Deep tunnelling of CD₃ in 2-acetylpyrazine

The CD₃ group of 2-acetylpyrazine (SMILES CC(=O)c1cnccn1), with the dihedral O–C–C–N near 180°, turns about its C–C bond. In cm⁻¹, on 2π-periodic functions,

H = −2.68 d²/dφ² + V, V = 390(1 − cos 3φ)/2 − 12(1 − cos 6φ)/2.

V was fitted to MP2/def2-TZVP energies along a relaxed scan, and F = 2.68 comes from the reduced moment of inertia; the rounded numbers define H.

The ground state, of energy E₀, has period 2π/3. The lowest level whose state gains a phase exp(2πi/3) over that angle lies higher by δ. Bound δ without subtracting two energies. All claims are about this model, not about experiment.

Bounds on E₀, δ and the integrals M and R are rounded outwards (lower ones down, upper ones up), but the tabulated q± and ψ± to the nearest. Ratios, percentages and bounds on δ come from the printed numbers.

Put θ = 3φ, let ψ be the ground state, and write M = ∫ψ² dθ and R = ∫ψ⁻² dθ over one period. Write the other state as fψ, with f(θ + 2π) = exp(2πi/3)f(θ). Then δ = min 24.12∫ψ²|f′|²/∫ψ²|f|². Over any period f changes by √3|f|, so by Cauchy–Schwarz 3|f|² ≤ R∫ψ²|f′|², and δ ≥ 72.36/(MR). Since 4·12 < 390, V rises all the way from θ = 0 to π, and ψ falls. Now try f = 1 + (exp(2πi/3) − 1)t, with t(θ) = R⁻¹∫₀^θ ψ⁻². It has |f|² = 1 − 3t(1 − t), and ψ²t ≤ θ/R up to π, so ∫ψ²|f|² ≥ M − 3π²/R and δ ≤ 72.36/(MR − 3π²).

A rough E₀ is enough. With c = cos θ, exp(1.77c) has local energy 107.4345 − 152.3076c + 87.56555c² ≥ 41.2, which is Barta's lower bound. The state cos^6(θ/2) has ⟨c⟩ = 6/7 and energy 24.12·6²/44 + 390/14 − 12·13/(7·8) ≈ 19.73 + 27.86 − 2.79. So 41.2 ≤ E₀ ≤ 44.9.

Start at the barrier top with ψ = 1, ψ′ = 0, and follow ψ″ = qψ, q = (V − E₀)/24.12, into the well. By Sturm's comparison a larger q makes ψ larger. On 4 steps of 45°, use q₊ = (max V − 41.2)/24.12 or q₋ = (min V − 44.9)/24.12, with values of ψ± at each step's end:

θ | V | q₋ | q₊ | ψ₋ | ψ₊
180° to 135° | 390.0 to 326.9 | 11.69 | 14.46 | 7.37 | 9.94
135° to 90° | 326.9 to 183.0 | 5.726 | 11.84 | 58.0 | 156
90° to 45° | 183.0 to 51.1 | 0.2576 | 5.879 | 176 | 1260
45° to 0° | 51.1 to 0.0 | −1.862 | 0.4110 | held | 3940

The first entries are cosh(3.419π/4) and cosh(3.803π/4). ψ₋ is held constant from the step on which it would turn down, since the true ψ keeps rising. Integrating exactly, M ≤ 2∫ψ₊² ≤ 1.18×10⁷ and R ≤ 2∫ψ₋⁻² ≤ 0.586, which already proves δ ≥ 1.04×10⁻⁵ cm⁻¹. The table refines the steps, and its starred rows use 44.426 ≤ E₀ ≤ 44.429, from 9 plane waves and a Schur complement.

steps | M | R | δ | upper/lower | time
4 | [72400, 1.18×10⁷] | [0.526, 0.586] | [1.04×10⁻⁵, 0.00191] | 180 | <1 ms
20 | [737000, 2260000] | [0.5276, 0.5346] | [5.98×10⁻⁵, 0.000187] | 3.1 | 1 ms
100 | [1090000, 1560000] | [0.5285, 0.5322] | [8.71×10⁻⁵, 0.000126] | 1.45 | 7 ms
500 | [1170000, 1450000] | [0.5288, 0.5319] | [9.38×10⁻⁵, 0.000117] | 1.25 | 30 ms
2500 | [1190000, 1420000] | [0.5288, 0.5319] | [9.58×10⁻⁵, 0.000115] | 1.20 | 200 ms
2500* | [1222000, 1231600] | [0.531406, 0.531438] | [0.00011055, 0.00011144] | 1.0081 | 200 ms
20000* | [1226100, 1227500] | [0.5314189, 0.5314250] | [0.00011092, 0.00011106] | 1.0013 | 1.4 s

At 2500 steps the rough E₀ accounts for 96% of ln(upper/lower). In the end E₀ is known to 0.003 cm⁻¹ and δ to 1.4×10⁻⁷, or 0.13% of itself; subtraction would need both levels to 9 digits (uncertified, it gives 0.00011099). Half a tunnelling period of the CD₃ group in 2-acetylpyrazine is about 1.5×10⁻⁷ s. Mathieu's deep-well formula 144.72·√(2/π)·s^(3/4)·exp(−4√s), with s = 390/24.12 ≈ 16.1692 and the term −12(1 − cos 6φ)/2 ignored, gives 9.63×10⁻⁵, or 0.868 times the lower bound.

Gaps and ratios use the printed bounds unless stated. Intermediate decimals and uncertified values are each rounded from full precision. The final bounds are the row with 20000 steps, and the worked staircase is the first row.